A two-dimensional donor in a magnetic field B = 1

With a fixed charge and no spin, H = ½(p + A)² − 1/r, with A = (−½y, ½x), in effective atomic units. Enclose E, the lowest level with L_z = m = −1, in the 2D continuum.

Bounds, including intermediate ones, are rounded outwards (lower ones down, upper ones up), and each ε up to which W ≥ 0 is proved is rounded down. Gaps and percentages come from the printed numbers.

In this sector H = H₀ − 1/r with H₀ = ½p² + 0.125r² − 0.5. Its transverse frequency is 0.5. Its spectrum in the sector starts at E₀ = 2·0.5 − 0.5 = 0.5.

Dropping the diamagnetic term leaves the Coulomb level n = 3/2, so E ≥ −2/9 − 0.5. By the diamagnetic inequality, E ≥ −2. The tangent 0.125r² ≥ 0.3307 − 0.21875/r² turns |m| = 1 into 0.75 and n into 1.25, so E ≥ −0.4893. Giving 0.27p² to the attraction puts its level n = 3/2 at −(2/9)/0.54. Then H₀ − 0.27p² starts at 1·√0.46 − 0.5 ≥ 0.1782. Together, E ≥ −0.2334. From above, the trial function r e^(−λr) with n = 3/2 has ⟨H⟩ = 0.5λ² − (2/3)λ − 0.5 + 0.625/λ², and λ = 1.3 gives E ≤ −0.1518.

To prove E ≥ ε, show that H − ε has no negative eigenvalue. For a share t of the kinetic energy, write H − ε = [t(p² + λ²)/2 − 1/r] + W. The bracket is diagonal in the Sturmians, which are Coulomb functions with the common exponent λ and ⟨1/r⟩ = 1. Its entries are tλn − 1, with n = radial nodes + |m| + ½, so only the first few are negative. If W ≥ 0, then W ≥ WP(PWP)⁻¹PW for any projector P (Aronszajn), and with P on a few Sturmians that leaves a finite matrix. For one function φ, with w = ⟨s, Wφ⟩ on each Sturmian s, the determinant changes sign, so that one negative eigenvalue is lifted, if ⟨φ, Wφ⟩ + Σw²/(tλn − 1) < 0. Sturmians left out of a table have w = 0.

Take t = 0.4173, λ = 1.5 and ε = −0.2064. Then H₀ − 0.20865p² starts at 1·√0.5827 − 0.5 ≥ 0.26334. That is at least ε + tλ²/2 = 0.2630625, so W ≥ 0. For the single Sturmian φ with n = 3/2,
  Wφ = [1.311075/r − 1.4186 + 0.125r²]φ.
The table has each operator's element between s and φ at λ = 1. By scaling, w is their sum with the weights −1.4186/1.5 ≈ −0.94573 and 0.125/1.5³ ≈ 0.037037, plus 1.311075 for s = φ.
s (n) | overlap | r² | w | tλn − 1 | w²/(tλn − 1)
3/2 | 3/2 | 15/2 | 0.17026 | −0.061075 | −0.47464
5/2 | −√3/2 | −15√3/2 | 0.33790 | 0.564875 | 0.20213
7/2 | 0 | 15√6/4 | 0.34021 | 1.190825 | 0.097196
9/2 | 0 | −3√10/4 | −0.087841 | 1.816775 | 0.0042471
The last column and ⟨φ, Wφ⟩ = 0.17026 add up to −8.1e-4 < 0. That lifts the bracket's only negative entry, so E ≥ −0.2064.

Now P takes all Sturmians with n ≤ N. The upper bound is Rayleigh–Ritz's in the same shells, with its own λ, and both are checked in interval arithmetic.
N | functions | λ | t | lower | upper | gap/binding | seconds, given λ
3/2 | 1 | 1.5 | 0.4173 | −0.2063 | −0.151 | 0.078 | 0.01
5/2 | 2 | 2 | 0.2778 | −0.2059 | −0.1955 | 0.015 | 0.01
7/2 | 3 | 2.5 | 0.1931 | −0.20547 | −0.2024 | 0.0044 | 0.01
11/2 | 5 | 2.4 | 0.2067 | −0.204844 | −0.204709 | 1.9e-4 | 0.01
15/2 | 7 | 2.4 | 0.2067 | −0.204806 | −0.2047822 | 3.4e-5 | 0.01
21/2 | 10 | 3 | 0.1404 | −0.20479081 | −0.20479033 | 6.8e-7 | 0.01
The binding energy obeys 0.70479033 ≤ E₀ − E ≤ 0.70479081, and relative gaps use its lower end. The earlier lower bounds fall short of the best upper one by 73% (free atom), 255% (diamagnetic inequality), 40% (tangent), 4.1% (shared kinetic energy) and 0.23% (one-function projection). For a host like GaN (mass 0.22, permittivity 9.5) the energy unit is 66.3 meV, so this level lies about 46.7 meV below E₀ at 126 T.

Perturbation theory from −2/9 adds 0.90625 at first order, and −14.13 (|m| = 1) at second order. Its total, −13.4, is below the best lower bound by 1870% of the binding energy.

At N = 15/2 and λ = 2.4, a small t leaves more Sturmians with tλn < 1, and a large t makes W ≥ 0 fail sooner:
t | 1/(tλ) | W ≥ 0 is proved up to ε = | lower
0.02 | 20.8 | 0.4323 | none found
0.05 | 8.33 | 0.3306 | −0.231
0.1 | 4.17 | 0.1606 | −0.20493
0.2067 | 2.02 | −0.2047 | −0.204806
0.41 | 1.02 | −0.9127 | −0.913

The best Ritz function's moments (uncertified), with the first trial's in brackets, are ⟨1/r⟩ ≈ 0.797 (0.867) and ⟨r²⟩ ≈ 2.77 (2.96).

Varying B:
B | E₀ | binding at least | at most
0.35 | 0.175 | 0.45905 | 0.45907
0.7 | 0.35 | 0.60521 | 0.60522
1 | 0.5 | 0.70479 | 0.70480
1.4 | 0.7 | 0.81746 | 0.81747

The sector's lowest level of H + gr² is concave in g, and its slope is the mean ⟨r²⟩. So the chords between lower bounds at ±g and E ≤ −0.20479033 enclose that mean.
g | lower at g | lower at −g | mean ≥ | ≤
0.04 | −0.09998503 | −0.32400208 | 2.62 | 2.99
0.004 | −0.19376128 | −0.21596074 | 2.757 | 2.793
0.0004 | −0.20368152 | −0.20590139 | 2.7720 | 2.7777
The magnetic moment is −dE/dB = 0.5 − 0.25⟨r²⟩, so it lies between −0.1945 and −0.1930.